Weighted Anderson clusters for the spin-1 Heisenberg J₁–J₂ chain with biquadratic exchange

Each site n ∈ ℤ has a spin Sₙ of length 1 (ħ = 1), and

H = Σₙ [Sₙ·Sₙ₊₁ + 2 Sₙ·Sₙ₊₂ − 0.25 (Sₙ·Sₙ₊₁)² − 0.5 (Sₙ·Sₙ₊₂)²].

Bound the ground-state energy per site, e, by sharing each coupling among its copies in a finite cluster, equally and then optimally.

Gaps come from the printed, rounded bounds.

If the translates of K add up to H, then e is at least K's lowest level. All bounds are verified and rounded outwards. On S₁S₂S₃, equal shares give

K = (1/2) (S₁·S₂ + S₂·S₃) + 2 S₁·S₃ − (1/8) [(S₁·S₂)² + (S₂·S₃)²] − (1/2) (S₁·S₃)².

For total spin 1, with S₁ + S₂ of length 0, 1 or 2, the matrix is [[−7/3, −9√3/8, −5√5/24], [−9√3/8, −25/8, −3√15/8], [−5√5/24, −3√15/8, −121/24]]. The sectors of K begin at −3.75 for total spin 0 (1 multiplet), −(14 + √129)/4 ≈ −6.3395 for 1 (3), −2.25 for 2 (2) and 2.25 for 3 (1). So e ≥ −6.340.

On S₁…S₅, equal shares give

K = (1/4) (S₁·S₂ + S₂·S₃ + S₃·S₄ + S₄·S₅) + (2/3) (S₁·S₃ + S₂·S₄ + S₃·S₅) − (1/16) [(S₁·S₂)² + (S₂·S₃)² + (S₃·S₄)² + (S₄·S₅)²] − (1/6) [(S₁·S₃)² + (S₂·S₄)² + (S₃·S₅)²].

The lowest sectors of K begin at −4.505 for total spin 0 (6 multiplets), −5.300 for 1 (15), −4.042 for 2 (15) and −2.674 for 3 (10). So e ≥ −5.300.

The lowest multiplet has ⟨S₁·S₂⟩ = −0.16, ⟨S₂·S₃⟩ = −0.02, ⟨S₃·S₄⟩ = −0.02 and ⟨S₄·S₅⟩ = −0.16; ⟨S₁·S₃⟩ = −1.47, ⟨S₂·S₄⟩ = −1.98 and ⟨S₃·S₅⟩ = −1.47; ⟨(S₁·S₂)²⟩ = 1.47, ⟨(S₂·S₃)²⟩ = 1.39, ⟨(S₃·S₄)²⟩ = 1.39 and ⟨(S₄·S₅)²⟩ = 1.47; ⟨(S₁·S₃)²⟩ = 2.78, ⟨(S₂·S₄)²⟩ = 3.94 and ⟨(S₃·S₅)²⟩ = 2.78. To first order, moving part of a positive coupling to a copy with a higher mean, or of a negative coupling to a copy with a lower mean, raises the level. Optimizing and rounding gives

K = 0.25 S₁·S₂ + 0.25 S₂·S₃ + 0.25 S₃·S₄ + 0.25 S₄·S₅ + S₁·S₃ + S₃·S₅ + 0.05 (S₁·S₂)² − 0.175 (S₂·S₃)² − 0.175 (S₃·S₄)² + 0.05 (S₄·S₅)² − 0.25 (S₁·S₃)² − 0.25 (S₃·S₅)².

The lowest sectors of K begin at −4.765 for total spin 0, −4.764 for 1, −4.782 for 2 and −4.789 for 3. So e ≥ −4.789. This cluster's −4.757 in the table below uses the shares before rounding.

Matrix-product states of bond dimension χ give e ≤ −3.808 (χ = 2), −4.205 (χ = 4), −4.322 (χ = 8), −4.362 (χ = 16), −4.390 (χ = 32) and −4.401 (χ = 48). The table has each cluster's lower bound with equal shares, that level's total spin, and the bound with optimized shares. A gap is the distance to −4.401 as a fraction of that bound's depth below the infinite-temperature energy of −1.

cluster | states | equal shares | total spin | gap | optimized | gap | time
S₁S₂S₃ | 27 | −6.340 | 1 | 57% | −6.340 | 57% | 0.01 s
S₁…S₄ | 81 | −6.408 | 0 | 59% | −6.340 | 57% | 0.01 s
S₁…S₅ | 243 | −5.300 | 1 | 26% | −4.757 | 10% | 0.06 s
S₁…S₆ | 729 | −5.084 | 0 | 20% | −4.753 | 10% | 0.4 s
S₁…S₇ | 2187 | −4.879 | 1 | 14% | −4.730 | 9.7% | 2 s
S₁…S₈ | 6561 | −5.000 | 0 | 18% | −4.729 | 9.6% | 9 s
S₁…S₉ | 19683 | −4.788 | 1 | 11% | −4.551 | 4.4% | 26 s

So −4.551 ≤ e ≤ −4.401. The lower bound comes from the row S₁…S₉, by a separate certificate that is not printed. Optimized, S₁…S₅ already beats the −4.788 of nine spins with equal shares. On S₁…S₇ optimizing gains 0.149. With the rest kept equal, reweighting Sₙ·Sₙ₊₁ alone recovers 18% of the unrounded gain; Sₙ·Sₙ₊₂ alone, 88%; (Sₙ·Sₙ₊₁)² alone, 11%; (Sₙ·Sₙ₊₂)² alone, 84% (separate gains need not add up).

On S₁…S₉, the rounded shares below, listed from left to right, prove e ≥ −4.572. This cluster's −4.551 in the table above uses the shares before rounding. At the optimum, some state of the lowest level gives all copies of a term one mean. The means are uncertified.

term | copies' means at equal shares | new shares | common mean at the optimum | trial state
Sₙ·Sₙ₊₁ | −0.28, 0.12, −0.16, −0.07, −0.07, −0.16, 0.12, −0.28 | 0.08, 0.1, 0.16, 0.16, 0.16, 0.17, 0.09, 0.08 | −0.083 | −0.080
Sₙ·Sₙ₊₂ | −1.61, −1.80, −1.22, −0.93, −1.22, −1.80, −1.61 | 0.29, 0.01, 0.69, 0.02, 0.69, 0.01, 0.29 | −1.396 | −1.365
(Sₙ·Sₙ₊₁)² | 1.56, 1.32, 1.47, 1.41, 1.41, 1.47, 1.32, 1.56 | 0.01, −0.07, −0.02, −0.05, −0.04, −0.02, −0.07, 0.01 | 1.449 | 1.415
(Sₙ·Sₙ₊₂)² | 3.04, 3.47, 2.38, 2.04, 2.38, 3.47, 3.04 | −0.1, 0, −0.15, 0, −0.15, 0, −0.1 | 2.627 | 2.476

Periodic rings have the uncertified energies per site −4.7253 for 8 sites (below [−4.551, −4.401]), −4.1447 for 9 (above) and −4.1648 for 10 (above).